An electron and a repulsive charge in a disc with a magnetic field and a flux line: local-energy bounds

In effective atomic units, H = ½(−i∇ + A)² + 1/r acts in the 2D continuum region r < 2, with ψ = 0 at r = 2. The vector potential A_φ = ½r + (1/3)/r describes a uniform field B = 1 and a line of 1/3 flux quanta at the centre. States go as e^(imφ). The wave function is regular at r = 0. Bound E, the lowest level with m = −3, from both sides. Levels are counted within that sector.

Bounds, including intermediate ones, are rounded outwards (lower ones down, upper ones up). Gaps and shortfalls come from the printed numbers.

Here ½(m/r + A_φ)² = (32/9)/r² − 4/3 + 0.125r², so the kinetic energy has angular momentum 8/3. Since 1/r − 4/3 + 0.125r² ≥ −0.389, and the lowest level without it is at least 4.455, E ≥ 4.066.

Put r = 2x and write the radial function as r^(8/3) f(x). On 0 < x < 1,
  Hf = [−3x f″ − 19f′ + (12 − 32x + 12x³)f]/(24x).
The boundary condition is f(1) = 0. If f > 0 inside, E lies between the extremes of the local energy e = Hf/f (Barta). For e to stay finite, f needs f′(0) = (12/19)f(0) (the cusp) and f″(1) = −(19/3)f′(1).

For f = a₀ + a₁x + a₂x² + a₃x³ that means 12a₀ − 19a₁ = 0, a₀ + a₁ + a₂ + a₃ = 0 and 19a₁ + 44a₂ + 75a₃ = 0, so f = 589 + 372x − 2097x² + 1136x³ = (1 − x)(589 + 961x − 1136x²). Then e = (19471 − 11096x + 10855x² + 2883x³ − 3408x⁴)/(3534 + 5766x − 6816x²), which is least near x = 0.44 and greatest at x = 1, so 3.53 ≤ E ≤ 6235/828.

Degree 5 allows:
  f = (1 − x)(19 + 31x − 17x² − 49x³ + 28x⁴) = 19 + 12x − 48x² − 32x³ + 77x⁴ − 28x⁵,
  f′ = 12 − 96x − 96x² + 308x³ − 140x⁴,
  f″ = −96 − 192x + 924x² − 560x³,
  24x·Hf = 1648x + 1440x² − 7244x³ + 6432x⁴ − 3376x⁵ + 512x⁶ + 924x⁷ − 336x⁸,
  e = (412 + 772x − 1039x² + 569x³ − 275x⁴ − 147x⁵ + 84x⁶)/(114 + 186x − 102x² − 294x³ + 168x⁴).
Expand both polynomials in x^j(1 − x)^(6 − j):
j | numerator | denominator | ratio
0 | 412 | 114 | 3.61
1 | 3244 | 870 | 3.73
2 | 9001 | 2538 | 3.55
3 | 12373 | 3438 | 3.60
4 | 9098 | 2244 | 4.05
5 | 3186 | 660 | 4.83
6 | 376 | 72 | 5.22
The denominators are positive, so f has no other zero and e is a weighted mean of the ratios. Rows 2 and 6, rounded outwards, prove 3.54 ≤ E ≤ 5.23.

Degree 9 does better:
  f = (1 − x)(247 + 403x − 293x² − 673x³ + 94x⁴ + 642x⁵ − 201x⁶ − 167x⁷ + 74x⁸) = 247 + 156x − 696x² − 380x³ + 767x⁴ + 548x⁵ − 843x⁶ + 34x⁷ + 241x⁸ − 74x⁹,
  f′ = 156 − 1392x − 1140x² + 3068x³ + 2740x⁴ − 5058x⁵ + 238x⁶ + 1928x⁷ − 666x⁸,
  f″ = −1392 − 2280x + 9204x² + 10960x³ − 25290x⁴ + 1428x⁵ + 13496x⁶ − 5328x⁷,
  24x·Hf = 24592x + 15156x² − 65228x³ − 61704x⁴ + 145652x⁵ − 41018x⁶ − 40532x⁷ + 37018x⁸ − 18716x⁹ + 2776x¹⁰ + 2892x¹¹ − 888x¹²,
  e = (12296 + 19874x − 12740x² − 43592x³ + 29234x⁴ + 8725x⁵ − 11541x⁶ + 6968x⁷ − 2390x⁸ − 1002x⁹ + 444x¹⁰)/(2964 + 4836x − 3516x² − 8076x³ + 1128x⁴ + 7704x⁵ − 2412x⁶ − 2004x⁷ + 888x⁸).
Expand both polynomials in x^j(1 − x)^(10 − j):
j | numerator | denominator | ratio
0 | 12296 | 2964 | 4.1484
1 | 142834 | 34476 | 4.1430
2 | 719446 | 173388 | 4.1493
3 | 2045472 | 493572 | 4.1442
4 | 3618946 | 874812 | 4.1368
5 | 4157973 | 1004244 | 4.1404
6 | 3139358 | 756024 | 4.1525
7 | 1538510 | 370296 | 4.1548
8 | 471660 | 113796 | 4.1448
9 | 82749 | 19908 | 4.1566
10 | 6276 | 1512 | 4.1508
Rows 4 and 9 prove 4.1368 ≤ E ≤ 4.1566. Subdivision sharpens that to 4.1432 ≤ E ≤ 4.1523, with e least near x = 0.38.

The next level in the sector is Δ ≈ 6.56 higher. Polynomials fitted to flatten e about a numerical solution's energy, checked exactly, give:
degree | lower | upper | gap/Δ | seconds
5 | 3.93 | 4.35 | 0.064 | 0.01
7 | 4.131 | 4.164 | 0.0050 | 0.01
9 | 4.1475 | 4.1487 | 1.8e-4 | 0.01
11 | 4.148137 | 4.148166 | 4.4e-6 | 0.02
14 | 4.148151502 | 4.148151533 | 4.7e-9 | 0.02

At E ≈ 4.148 the eigenfunction's series begins 1 + 0.632x − 2.82x² − 1.56x³ + 3.25x⁴ + 1.62x⁵, and f/247 begins 1 + 0.632x − 2.82x² − 1.54x³ + 3.11x⁴ + 2.22x⁵. The printed f of degree 9 has ⟨r⟩ ≈ 1.319, against 1.319 for the eigenfunction (both uncertified). Its bounds are 0.0014 Δ apart, while its mean energy is only 1.5e-7 Δ above E (from unrounded values). The comparison bound falls short of the best upper bound by 0.013 Δ (potential's minimum).

The sector's lowest level of H + gr² is concave in g, with slope ⟨r²⟩. Local-energy bounds put it above 4.166275 at g = 0.01, above 4.130013 at g = −0.01 and below 4.148152 at g = 0. The two chords give 1.8123 ≤ ⟨r²⟩ ≤ 1.8139.